Solvable potentials from below for a sextic potential in three dimensions

(a) A particle in three dimensions has H = −∇² + V with V = r⁶/4 (ħ²/2m = 1). E₀ < E₁ < … are its levels with angular momentum ℓ = 1. Bound the first levels from below, each by its own solvable potential, and enclose the spacing E₁ − E₀.
(b) As in (a), with ℓ = 3.

Bounds are rounded outwards (lower ones down, upper ones up). Percentages and bounds on E₁ − E₀ come from the rounded numbers as printed.

(a) Writing ψ = rYf(r), with Y a spherical harmonic, makes f a radial function in 5 dimensions, with ∇²f = f″ + 4f′/r and weight r⁴.

By the min–max principle, V ≥ V₀ + C everywhere puts each level at least C above the matching level of V₀. The best V₀ can differ for each n.

Level n = 0. The harmonic potential V₀ = 9r²/4 has levels eₙ = (3/2)(4n + 5). Since
  V − V₀ + 13/5 = r⁶/4 − 9r²/4 + 13/5 = (r² − 7/4)²(r²/4 + 41/64) + (15/64)(r² − 33/20)² ≥ 0
min–max gives E₀ ≥ 15/2 − 13/5 = 49/10.

Level n = 1. The harmonic potential V₀ = 4r² has levels eₙ = 2(4n + 5). Since
  V − V₀ + 25/4 = r⁶/4 − 4r² + 25/4 = (1/4)r²(r² − 2)² + (r² − 5/2)² ≥ 0
min–max gives E₁ ≥ 18 − 25/4 = 47/4.

Level n = 2. With the same comparison to V₀ = 4r², min–max gives E₂ ≥ 26 − 25/4 = 79/4.

Upper bounds. The eigenvalues of H on any two-dimensional subspace, its Ritz values, lie above E₀ and E₁ in turn. Take φ = √r·e^(−5r²/4) and the orthogonal χ = (r² − 6/5)φ. Matrix elements are taken as (g, Hh) = ∫(g′h′ + Vgh). Averaging over the normalized φ², ⟨rⁿ⁺²⟩/⟨rⁿ⟩ = (n + 6)/5, so ⟨1/r²⟩ = 5/4, ⟨r²⟩ = 6/5, ⟨r⁴⟩ = 48/25, ⟨r⁶⟩ = 96/25, ⟨r⁸⟩ = 1152/125 and ⟨r¹⁰⟩ = 16128/625. Then
  (φ, Hφ) = ⟨r⁶/4 + 25r²/4 − 5/2 + 1/(4r²)⟩ = 24/25 + 15/2 − 5/2 + 5/16 = 2509/400
  (φ, Hχ) = ⟨r⁸/4 − 3r⁶/10 + 25r⁴/4 − 15r² + 17/4 − 3/(10r²)⟩ = 288/125 − 144/125 + 12 − 18 + 17/4 − 3/8 = −973/1000
  (χ, Hχ) = ⟨r¹⁰/4 − 3r⁸/5 + 661r⁶/100 − 55r⁴/2 + 133r²/4 − 33/5 + 9/(25r²)⟩ = 4032/625 − 3456/625 + 15864/625 − 264/5 + 399/10 − 33/5 + 9/20 = 3627/500
  ‖χ‖² = ⟨r⁴ − 12r²/5 + 36/25⟩ = 48/25 − 72/25 + 36/25 = 12/25
The Ritz values solve (E − 2509/400)(E − 1209/80) = 946729/480000, so E₀ ≤ 4277/400 − √((221/50)² + 946729/480000) < 6.1 and E₁ ≤ 4277/400 + √((221/50)² + 946729/480000) < 15.4.

So 4.9 ≤ E₀ ≤ 6.1 and 11.7 ≤ E₁ ≤ 15.4, which gives 5.6 ≤ E₁ − E₀ ≤ 10.5. Numerically (not certified) the levels are 5.99, 15.04 and 26.34, so the lower bounds 4.9, 11.7 and 19.7 miss by 12%, 37% and 73% of the first spacing.

(b) Writing ψ = r³Yf(r), with Y a spherical harmonic, makes f a radial function in 9 dimensions, with ∇²f = f″ + 8f′/r and weight r⁸.

Level n = 0. The harmonic potential V₀ = 4r² has levels eₙ = 2(4n + 9). Since
  V − V₀ + 25/4 = r⁶/4 − 4r² + 25/4 = (1/4)r²(r² − 2)² + (r² − 5/2)² ≥ 0
min–max gives E₀ ≥ 18 − 25/4 = 47/4.

Level n = 1. The harmonic potential V₀ = 25r²/4 has levels eₙ = (5/2)(4n + 9). Since
  V − V₀ + 97/8 = r⁶/4 − 25r²/4 + 97/8 = (r² − 3)²(r²/4 + 1) + (1/2)(r² − 5/2)² ≥ 0
min–max gives E₁ ≥ 65/2 − 97/8 = 163/8.

Level n = 2. The harmonic potential V₀ = 9r² has levels eₙ = 3(4n + 9). Since
  V − V₀ + 167/8 = r⁶/4 − 9r² + 167/8 = (r² − 7/2)²(r²/4 + 53/32) + (3/32)(r² − 5/2)² ≥ 0
min–max gives E₂ ≥ 51 − 167/8 = 241/8.

Upper bounds. Take φ = r e^(−3r²/2) and the orthogonal χ = (r² − 11/6)φ. Averaging over the normalized φ², ⟨rⁿ⁺²⟩/⟨rⁿ⟩ = (n + 11)/6, so ⟨1/r²⟩ = 2/3, ⟨r²⟩ = 11/6, ⟨r⁴⟩ = 143/36, ⟨r⁶⟩ = 715/72, ⟨r⁸⟩ = 12155/432 and ⟨r¹⁰⟩ = 230945/2592. Then
  (φ, Hφ) = ⟨r⁶/4 + 9r² − 6 + 1/r²⟩ = 715/288 + 33/2 − 6 + 2/3 = 3931/288
  (φ, Hχ) = ⟨r⁸/4 − 11r⁶/24 + 9r⁴ − 57r²/2 + 14 − 11/(6r²)⟩ = 12155/1728 − 7865/1728 + 143/4 − 209/4 + 14 − 11/9 = −119/96
  (χ, Hχ) = ⟨r¹⁰/4 − 11r⁸/12 + 1417r⁶/144 − 51r⁴ + 333r²/4 − 187/6 + 121/(36r²)⟩ = 230945/10368 − 133705/5184 + 1013155/10368 − 2431/12 + 1221/8 − 187/6 + 121/54 = 79409/5184
  ‖χ‖² = ⟨r⁴ − 11r²/3 + 121/36⟩ = 143/36 − 121/18 + 121/36 = 11/18
The Ritz values solve (E − 3931/288)(E − 7219/288) = 14161/5632, so E₀ ≤ 5575/288 − √((137/24)² + 14161/5632) < 13.5 and E₁ ≤ 5575/288 + √((137/24)² + 14161/5632) < 25.3.

So 11.7 ≤ E₀ ≤ 13.5 and 20.3 ≤ E₁ ≤ 25.3, which gives 6.8 ≤ E₁ − E₀ ≤ 13.6. Numerically (not certified) the levels are 13.37, 24.99 and 38.35, so the lower bounds 11.7, 20.3 and 30.1 miss by 14%, 40% and 71% of the first spacing.